Temple's inequality for two electrons on two triangles that share a side

The bonds ⟨ij⟩ are 1–2, 1–3, 2–3, 2–4, 3–4. An up and a down electron hop with amplitude −t, and have energy U on the same site and V on bonded sites. Enclose the lowest eigenvalue E₀ for
  (a) t = 2; U = −2; V = −1
  (b) t = 2; U = 4; V = 3
  (c) t = 1; U = −4; V = 0

Bounds on energies and overlaps are rounded outwards (lower ones down, upper ones up). Percentages come from the rounded numbers as printed.

(a) Let ψ depend on the particles' sites, in the order named. No off-diagonal element is positive, so by Perron–Frobenius some ground state is nonnegative and has every symmetry. Up to the site permutations (1 4) and (2 3), and exchanging the electrons, the amplitudes (with their weights) are ψ₁ on [1,1] (2), ψ₂ on [1,2] (8), ψ₃ on [1,4] (2), ψ₄ on [2,2] (2), ψ₅ on [2,3] (2). The weight w counts the configurations that share an amplitude. H is symmetric for the squared norm Σ wψ², and ⟨H⟩ = Σ wψ(Hψ)/Σ wψ². On the amplitudes, H acts as
  (Hψ)₁ = −2ψ₁ − 8ψ₂
  (Hψ)₂ = −2ψ₁ − 3ψ₂ − 2ψ₃ − 2ψ₄ − 2ψ₅
  (Hψ)₃ = −8ψ₂
  (Hψ)₄ = −8ψ₂ − 2ψ₄ − 4ψ₅
  (Hψ)₅ = −8ψ₂ − 4ψ₄ − ψ₅

Delete row and column 2. What is left maps (1, 1, 1, 1) to (−2, 0, −6, −5), so none of its levels is below the smallest entry-by-entry ratio of the second vector to the first (Barta). By interlacing, the second level of these equations is at least β = −6. Then ⟨(H − E₀)(H − β)⟩ ≥ 0 gives E₀ ≥ ⟨H⟩ − σ²/(β − ⟨H⟩), for a state of variance σ² with ⟨H⟩ < β (Temple), while E₀ ≤ ⟨H⟩.

ψ = (2, 3, 2, 4, 4) has Hψ = (−28, −33, −24, −48, −44), and
  ⟨ψ|ψ⟩ = 8 + 72 + 8 + 32 + 32 = 152
  ⟨ψ|Hψ⟩ = −112 − 792 − 96 − 384 − 352 = −1736
  ⟨Hψ|Hψ⟩ = 1568 + 8712 + 1152 + 4608 + 3872 = 19912
So ⟨H⟩ = −1736/152 = −217/19 ≤ −11.4210 and σ² = 19912/152 − (1736/152)² ≈ 0.5596. In terms of the three sums, Temple's bound is (β⟨ψ|Hψ⟩ − ⟨Hψ|Hψ⟩)/(β⟨ψ|ψ⟩ − ⟨ψ|Hψ⟩), so E₀ ≥ [−6·(−1736) − 19912]/[−6·152 + 1736] = −1187/103 ≥ −11.5243.

ψ = (8, 10, 7, 14, 13) has Hψ = (−96, −114, −80, −160, −149), and
  ⟨ψ|ψ⟩ = 128 + 800 + 98 + 392 + 338 = 1756
  ⟨ψ|Hψ⟩ = −1536 − 9120 − 1120 − 4480 − 3874 = −20130
  ⟨Hψ|Hψ⟩ = 18432 + 103968 + 12800 + 51200 + 44402 = 230802
So ⟨H⟩ = −20130/1756 ≤ −11.4635 and σ² = 230802/1756 − (20130/1756)² ≈ 0.0232. Then E₀ ≥ [−6·(−20130) − 230802]/[−6·1756 + 20130] ≥ −11.4678. This state's squared overlap with the ground state is at least (β − ⟨H⟩)/(β − E₀) (Eckart), and so by the lower bound at least 0.999.

Hence −11.4678 ≤ E₀ ≤ −11.4635, a gap of 0.045% of the trial energy's depth below the best unsymmetrized configuration (at −2). Numerically (uncertified) E₀ ≈ −11.46580, so the upper bound has 53% of the slack.

(b) Now
  (Hψ)₁ = 4ψ₁ − 8ψ₂
  (Hψ)₂ = −2ψ₁ + ψ₂ − 2ψ₃ − 2ψ₄ − 2ψ₅
  (Hψ)₃ = −8ψ₂
  (Hψ)₄ = −8ψ₂ + 4ψ₄ − 4ψ₅
  (Hψ)₅ = −8ψ₂ − 4ψ₄ + 3ψ₅

Delete row and column 2. What is left maps (1, 1, 1, 1) to (4, 0, 0, −1), so β = −1.

ψ = (2, 3, 3, 3, 4) has Hψ = (−16, −21, −24, −28, −24), and
  ⟨ψ|ψ⟩ = 8 + 72 + 18 + 18 + 32 = 148
  ⟨ψ|Hψ⟩ = −64 − 504 − 144 − 168 − 192 = −1072
  ⟨Hψ|Hψ⟩ = 512 + 3528 + 1152 + 1568 + 1152 = 7912
So ⟨H⟩ = −1072/148 = −268/37 ≤ −7.2432 and σ² = 7912/148 − (1072/148)² ≈ 0.9949. Then E₀ ≥ [1072 − 7912]/[−148 + 1072] = −570/77 ≥ −7.4026.

ψ = (9, 13, 14, 15, 16) has Hψ = (−68, −95, −104, −108, −116), and
  ⟨ψ|ψ⟩ = 162 + 1352 + 392 + 450 + 512 = 2868
  ⟨ψ|Hψ⟩ = −1224 − 9880 − 2912 − 3240 − 3712 = −20968
  ⟨Hψ|Hψ⟩ = 9248 + 72200 + 21632 + 23328 + 26912 = 153320
So ⟨H⟩ = −20968/2868 = −5242/717 ≤ −7.3110 and σ² = 153320/2868 − (20968/2868)² ≈ 0.0079. Then E₀ ≥ [20968 − 153320]/[−2868 + 20968] ≥ −7.3123. This state's squared overlap with the ground state is at least 0.999.

Hence −7.3123 ≤ E₀ ≤ −7.3110, a gap of 0.018% of the trial energy's depth below the best unsymmetrized configuration (at 0). Numerically E₀ ≈ −7.31194, so the upper bound has 72% of the slack.

(c) Now
  (Hψ)₁ = −4ψ₁ − 4ψ₂
  (Hψ)₂ = −ψ₁ − ψ₂ − ψ₃ − ψ₄ − ψ₅
  (Hψ)₃ = −4ψ₂
  (Hψ)₄ = −4ψ₂ − 4ψ₄ − 2ψ₅
  (Hψ)₅ = −4ψ₂ − 2ψ₄

Delete row and column 2. What is left maps (1, 1, 2, 1) to (−4, 0, −10, −4), so β = −5.

ψ = (2, 2, 1, 4, 2) has Hψ = (−16, −11, −8, −28, −16), and
  ⟨ψ|ψ⟩ = 8 + 32 + 2 + 32 + 8 = 82
  ⟨ψ|Hψ⟩ = −64 − 176 − 16 − 224 − 64 = −544
  ⟨Hψ|Hψ⟩ = 512 + 968 + 128 + 1568 + 512 = 3688
So ⟨H⟩ = −544/82 = −272/41 ≤ −6.6341 and σ² = 3688/82 − (544/82)² ≈ 0.9637. Then E₀ ≥ [−5·(−544) − 3688]/[−5·82 + 544] = −484/67 ≥ −7.2239.

ψ = (10, 7, 4, 16, 9) has Hψ = (−68, −46, −28, −110, −60), and
  ⟨ψ|ψ⟩ = 200 + 392 + 32 + 512 + 162 = 1298
  ⟨ψ|Hψ⟩ = −1360 − 2576 − 224 − 3520 − 1080 = −8760
  ⟨Hψ|Hψ⟩ = 9248 + 16928 + 1568 + 24200 + 7200 = 59144
So ⟨H⟩ = −8760/1298 = −4380/649 ≤ −6.7488 and σ² = 59144/1298 − (8760/1298)² ≈ 0.0186. Then E₀ ≥ [−5·(−8760) − 59144]/[−5·1298 + 8760] = −7672/1135 ≥ −6.7595. This state's squared overlap with the ground state is at least 0.993.

Hence −6.7595 ≤ E₀ ≤ −6.7488, a gap of 0.39% of the trial energy's depth below the best unsymmetrized configuration (at −4). Numerically E₀ ≈ −6.7515, so the lower bound has 75% of the slack.